Contact forces on a line: energy bounds for AABB and AAABB with masses 3 : 1

Particles on a continuous line, at zero total momentum, have H = Σpᵢ²/2mᵢ − Σgᵢⱼ δ(xᵢ − xⱼ), with ħ = 1, masses m_A = 3 and m_B = 1, and couplings g_AA = 0, g_AB = 2 and g_BB = 1. Like particles are bosons. Bound the bottom E of the spectrum of AABB and AAABB, and test its stability.

Bounds given as decimals are rounded outwards (lower ones down, upper ones up), and decimal values of ε down. Percentages come from the printed numbers.

Pairs. If the kinetic energy is shared out as Σaᵢⱼpᵢⱼ², with pᵢⱼ conjugate to xᵢ − xⱼ, each attractive pair contributes at least −g²/4a. With μ the reduced mass, the naive a = 1/[2μ(N − 1)], for N particles, drops the pairs' overall motion, and Hall and Post's a = (mᵢ + mⱼ)/(2μΣm) does not. Their optimized version also mixes spectators' momenta into each pᵢⱼ (particles are numbered alphabetically). Percentages are gaps to the best upper bound, relative to its size.
For AABB, the attractive pairs AB and BB get a = (2/9, 1/3) and E ≥ 4 × (−9/2) − 3/4 = −75/4 (108%), or a = (1/3, 1/4) and E ≥ 4 × (−3) − 1 = −13 (44%). With p₁₃ = (p₁ − p₃)/2 + (21/368)p₂ + (31/184)p₄ and p₃₄ = (p₃ − p₄)/2, the shares can be a = (0.42216, 0.24540), rounded down, and E ≥ −10.494 (17%).
For AAABB, the attractive pairs AB and BB get a = (1/6, 1/4) and E ≥ 6 × (−6) − 1 = −37 (152%), or a = (8/33, 2/11) and E ≥ 6 × (−33/8) − 11/8 = −209/8 (78%). With p₁₄ = (p₁ − p₄)/2 + (2/101)(p₂ + p₃) + (11/101)p₅ and p₄₅ = (p₄ − p₅)/2, the shares can be a = (0.36134, 0.19614), rounded down, and E ≥ −17.88 (22%).

Orderings. Cut space into the orderings of the particles, and split each contact's g into shares y and y′ for the two orderings that meet there. In one ordering, give the particles numbers u that step up by y from left to right. Completing the squares |∂ᵢΨ + 2mᵢuᵢΨ|², with Σmu shifted to 0, absorbs those shares and leaves the energy ε = −2[Σmu² − (Σmu)²/Σm], so E ≥ min ε. One choice is y = g/2. Another is Barta's, 2mᵢuᵢ = −∂ᵢ ln ψ for ψ = exp(−Σκᵢⱼ|xᵢ − xⱼ|) with κ = μg, and then ε is ψ's local energy. Mirror images are counted together.
For AABB, κ = 0 (AA), 3/2 (AB) and 1/2 (BB).
ordering | ε for y = g/2 | 2mu from ψ | its ε
AABB | −79/16 | −3, −3, 5/2, 7/2 | −49/4
ABAB | −19 | −3, −1/2, 0, 7/2 | −31/4
ABBA | −19 | −3, −1/2, 1/2, 3 | −13/4
BAAB | −4 | −7/2, 0, 0, 7/2 | −49/4
Halving is limited by ABAB, where u = (0, 1, 2, 3) and E ≥ −2[22 − 10²/8] = −19 (111%). Barta's choice is limited by AABB, and gives E ≥ −49/4 (36%).
For AAABB, κ = 0 (AA), 3/2 (AB) and 1/2 (BB).
ordering | ε for y = g/2 | 2mu from ψ | its ε
AAABB | −59/11 | −3, −3, −3, 4, 5 | −25
AABAB | −284/11 | −3, −3, 1, 0, 5 | −16
AABBA | −284/11 | −3, −3, 1, 2, 3 | −7
ABAAB | −236/11 | −3, −2, 0, 0, 5 | −16
ABABA | −52 | −3, −2, 0, 2, 3 | −7
BAAAB | −4 | −5, 0, 0, 0, 5 | −25
Halving is limited by ABABA, where u = (0, 1, 2, 3, 4) and E ≥ −2[70 − 22²/11] = −52 (254%). Barta's choice is limited by AAABB, and gives E ≥ −25 (70%).

Best shares. Maximizing min ε, with y + y′ ≥ g at each contact, is a convex problem, whose solution is rounded here. The last column compares its multipliers with the orderings' probabilities in the best one-term trial state, each rounded so that they add up to 1. For AABB:
ordering | y | ε | probability
AABB | 0, 1.48, 0.5 | −9.229 | 0.316 / 0.271
ABAB | 0.48, 0.52, 1.38 | −9.205 | 0.335 / 0.362
ABBA | 0.62, 0.5, 0.62 | −9.333 | 0.107 / 0.152
BAAB | 1.52, 0, 1.52 | −9.242 | 0.242 / 0.215
So E ≥ −9.333, and with six decimals in y, E ≥ −9.235 (2.5%, 0.06 s).
For AAABB:
ordering | y | ε | probability
AAABB | 0, 0, 1.9, 0.5 | −15.38 | 0.201 / 0.153
AABAB | 0, 0.95, 0.1, 1.77 | −15.62 | 0.207 / 0.197
AABBA | 0, 1.1, 0.5, 0.23 | −15.44 | 0.139 / 0.197
ABAAB | 0.03, 1.05, 0, 1.89 | −15.31 | 0.225 / 0.227
ABABA | 0.11, 0.9, 0.9, 0.11 | −15.49 | 0.079 / 0.113
BAAAB | 1.97, 0, 0, 1.97 | −15.53 | 0.149 / 0.113
So E ≥ −15.62, and with six decimals in y, E ≥ −15.45 (5.3%, 0.03 s).

Upper bounds. The state exp(−Σ c × gap between neighbours) is continuous if each rate c depends only on the two groups that the gap separates, and an ordering then has weight Π1/c, as does its mirror image.
For AABB, ψ has c = 3 (A|ABB), 7/2 (B|AAB), 6 (AA|BB) and 7/2 (AB|AB), and the weighted mean of its ε gives E ≤ −8.493. Rates (3.8, 3.2, 5.6, 4.2) give −8.902, and a sum of six such terms gives −9.006 (3.5 s).
For AAABB, ψ has c = 3 (A|AABB), 5 (B|AAAB), 6 (AA|ABB), 5 (AB|AAB) and 9 (BB|AAA), and the weighted mean of its ε gives E ≤ −13.27. Rates (4.4, 4.4, 7, 6.1, 7.9) give −14.56, and a sum of six such terms gives −14.67 (4.7 s).

Result. The same method bounds the fragments, whose energies are the break-up thresholds. For AABB, −9.235 ≤ E ≤ −9.006. The thresholds obey E(ABB) ≥ −4.000, E(AAB) ≥ −3.612, E(AB) + E(AB) ≥ −3.000 and E(BB) + E(AA) ≥ −0.250, so AABB is stable by at least 5.0. For AAABB, −15.45 ≤ E ≤ −14.67. The thresholds obey E(AABB) ≥ −9.24, E(AAAB) ≥ −6.08, E(AAB) + E(AB) ≥ −5.12 and E(ABB) + E(AA) ≥ −4.00, and the rest are no lower than the last, so AAABB is stable by at least 5.4.